A ring of 14 squares around 1/2 of a flux quantum

· A · · · ·
B C D E · ·
F G ○ H · ·
I J K L M N

A flux f = 1/2 threads the hole ○, and the lettered unit squares are field-free, with Neumann walls. Bound the lowest eigenvalue λ₁ of the continuum magnetic Laplacian.

Bounds, including those on the difference between two levels, are rounded outwards (lower ones down, upper ones up). Gaps and that difference come from the printed bounds.

For an upper bound, let ψ have constant modulus, and let its phase change only across the strips from the hole to the outside: D, H and K of length 1; FG of length 2. They add like resistors, to Σ1/length = 7/2, so λ₁ ≤ π²/(14×7/2) ≤ 0.202.

From below, split ψ into its means on the squares and a remainder, which costs at least π². That gives 1/λ₁ ≤ 1/a + 1/π², where a is the lowest level of the squares' graph Laplacian, with the phase π on JK. Less 0.0729, that matrix has these Gaussian pivots:

square | neighbours | diagonal | pivot
A | C | 0.9271 | 0.927
B | C F | 1.9271 | 1.927
C | A B D G | 3.9271 | 2.330
D | C E | 1.9271 | 1.498
E | D H | 1.9271 | 1.259
F | B G I | 2.9271 | 2.242
G | C F J | 2.9271 | 1.532
H | E L | 1.9271 | 1.069
I | F J | 1.9271 | 1.229
J | G I K | 2.9271 | 0.610
K | J L | 1.9271 | 0.288
L | H K M | 2.9271 | 1.180
M | L N | 1.9271 | 1.079
N | M | 0.9271 | 0.00067

All 14 are positive, so a > 0.0729 and λ₁ ≥ 0.0723. On Crouzeix–Raviart triangles of diameter h:

h | edges | Liu's bound | linear Ritz | gap/Ritz | time
1 | 96 | 0.083 | 0.112 | 26% | 20 ms
1/2 | 360 | 0.089 | 0.101 | 12% | 30 ms
1/4 | 1392 | 0.0925 | 0.0971 | 4.7% | 60 ms
1/8 | 5472 | 0.0938 | 0.0956 | 1.9% | 0.3 s

Given Liu's bound on a higher level, Lehmann–Goerisch with quartic elements encloses two.

f | graph bound | given | λ₁ | λ₂ | strips' bound
1/10 | 0.00381 | λ₃ ≥ 0.604 | 0.004872 to 0.004873 | 0.2335 to 0.2336 | π²/1225 ≤ 0.00806
1/5 | 0.0150 | λ₃ ≥ 0.575 | 0.01920 to 0.01921 | 0.2147 to 0.2148 | 4π²/1225 ≤ 0.0323
3/10 | 0.0329 | λ₃ ≥ 0.551 | 0.04206 to 0.04207 | 0.1859 to 0.1860 | 9π²/1225 ≤ 0.0726
2/5 | 0.0555 | λ₃ ≥ 0.537 | 0.07130 to 0.07131 | 0.1515 to 0.1516 | 16π²/1225 ≤ 0.129
9/20 | 0.0667 | λ₃ ≥ 0.533 | 0.08624 to 0.08626 | 0.1350 to 0.1351 | 81π²/4900 ≤ 0.164
1/2 | 0.0723 | λ₃ ≥ 0.532 | 0.09468 to 0.09469 | 0.1261 to 0.1262 | π²/49 ≤ 0.202

At f = 1/2 they avoid crossing by 0.0314 to 0.0316, and the lower quartic state has these probabilities, in percent and uncertified:

   · 10.5    ·    ·    ·    ·
12.2  9.7  4.1  0.7    ·    ·
12.5 10.6    ○  0.5    ·    ·
12.6 10.3  6.1  2.9  3.3  4.0